Testing six moments of two qubits

X, Y, Z are Pauli matrices. Does any state have these means?
  (a) ⟨X₁⟩ = −1, ⟨X₂⟩ = −0.8, ⟨Z₂⟩ = 0.6, ⟨X₁X₂⟩ = 0.8, ⟨X₁Z₂⟩ = −0.6, ⟨Y₁Y₂⟩ = 0.2
  (b) ⟨X₁⟩ = 0.6, ⟨X₂⟩ = 1, ⟨Z₂⟩ = −0.2, ⟨X₁X₂⟩ = 0.6, ⟨X₁Z₂⟩ = 0, ⟨Y₁Y₂⟩ = 0
  (c) ⟨X₁⟩ = −1, ⟨X₂⟩ = 1, ⟨Z₂⟩ = −0.1, ⟨X₁X₂⟩ = −0.8, ⟨X₁Z₂⟩ = 0.3, ⟨Y₁Y₂⟩ = 0
  (d) ⟨X₁⟩ = 0.8, ⟨X₂⟩ = 0.8, ⟨Z₂⟩ = 0, ⟨X₁X₂⟩ = 1, ⟨X₁Z₂⟩ = −0.2, ⟨Y₁Y₂⟩ = −0.6

(a) For A = x₁ + x₂·X₁ + x₃·X₁X₂ + x₄·X₁Z₂ + x₅·iZ₁Y₂ with real x, every state has ⟨A†A⟩ = xᵀMx ≥ 0. Here Mᵢⱼ is the real part of ⟨Oᵢ†Oⱼ⟩, for the operators O in A:
  M₁₁ = 1; M₁₂ = ⟨X₁⟩; M₁₃ = ⟨X₁X₂⟩; M₁₄ = ⟨X₁Z₂⟩; M₁₅ = 0
  M₂₂ = 1; M₂₃ = ⟨X₂⟩; M₂₄ = ⟨Z₂⟩; M₂₅ = ⟨Y₁Y₂⟩
  M₃₃ = 1; M₃₄ = 0; M₃₅ = 0
  M₄₄ = 1; M₄₅ = 0
  M₅₅ = 1
With the given numbers, M = [[1, −1, 0.8, −0.6, 0], [−1, 1, −0.8, 0.6, 0.2], [0.8, −0.8, 1, 0, 0], [−0.6, 0.6, 0, 1, 0], [0, 0.2, 0, 0, 1]]. No principal 2 × 2 minor is negative. Completing squares,
  5xᵀMx = (1/5)(x₂ + 5x₅)² + (1/5)(4x₁ − 4x₂ + 5x₃)² + (1/5)(3x₁ − 3x₂ − 5x₄)² − (1/5)x₂².

The squared forms are independent, so a negative coefficient makes xᵀMx negative for some x, and no state has these means. For example, A = 2 + 4X₁ + X₁X₂ − X₁Z₂ − iZ₁Y₂ demands 23 + 16⟨X₁⟩ + 4⟨X₁X₂⟩ − 4⟨X₁Z₂⟩ + 8⟨X₂⟩ − 8⟨Z₂⟩ − 8⟨Y₁Y₂⟩ ≥ 0, but 23 + 16·(−1) + 4·0.8 − 4·(−0.6) + 8·(−0.8) − 8·0.6 − 8·0.2 = −0.2.

(b) With the given numbers, M = [[1, 0.6, 0.6, 0, 0], [0.6, 1, 1, −0.2, 0], [0.6, 1, 1, 0, 0], [0, −0.2, 0, 1, 0], [0, 0, 0, 0, 1]]. Completing squares,
  5xᵀMx = 5x₅² + (1/5)(−x₂ + 5x₄)² + (1/5)(5x₁ + 3x₂ + 3x₃)² + (16/5)(x₂ + x₃)² − (1/5)x₂².

No state has these means: A = 3X₁ − 3X₁X₂ + X₁Z₂ demands 19 − 18⟨X₂⟩ + 6⟨Z₂⟩ ≥ 0, but 19 − 18 + 6·(−0.2) = −0.2.

(c) With the given numbers, M = [[1, −1, −0.8, 0.3, 0], [−1, 1, 1, −0.1, 0], [−0.8, 1, 1, 0, 0], [0.3, −0.1, 0, 1, 0], [0, 0, 0, 0, 1]]. Completing squares,
  10xᵀMx = 10x₅² + (2/5)(−4x₁ + 5x₂ + 5x₃)² + (1/10)(3x₁ − x₂ + 10x₄)² + (1/270)(27x₁ − 17x₂)² − (158/135)x₂².

No state has these means: A = 1 + 2X₁ − X₁X₂ demands 6 + 4⟨X₁⟩ − 2⟨X₁X₂⟩ − 4⟨X₂⟩ ≥ 0, but 6 + 4·(−1) − 2·(−0.8) − 4 = −0.4.

(d) With the given numbers, M = [[1, 0.8, 1, −0.2, 0], [0.8, 1, 0.8, 0, −0.6], [1, 0.8, 1, 0, 0], [−0.2, 0, 0, 1, 0], [0, −0.6, 0, 0, 1]]. Completing squares,
  5xᵀMx = (1/5)(−x₁ + 5x₄)² + (1/5)(−3x₂ + 5x₅)² + (1/5)(5x₁ + 4x₂ + 5x₃)² − (1/5)x₁².

No state has these means: A = 4 − 2X₁ − 3X₁X₂ + X₁Z₂ − iZ₁Y₂ demands 31 − 16⟨X₁⟩ − 24⟨X₁X₂⟩ + 8⟨X₁Z₂⟩ + 12⟨X₂⟩ − 4⟨Z₂⟩ + 4⟨Y₁Y₂⟩ ≥ 0, but 31 − 16·0.8 − 24 + 8·(−0.2) + 12·0.8 + 4·(−0.6) = −0.2.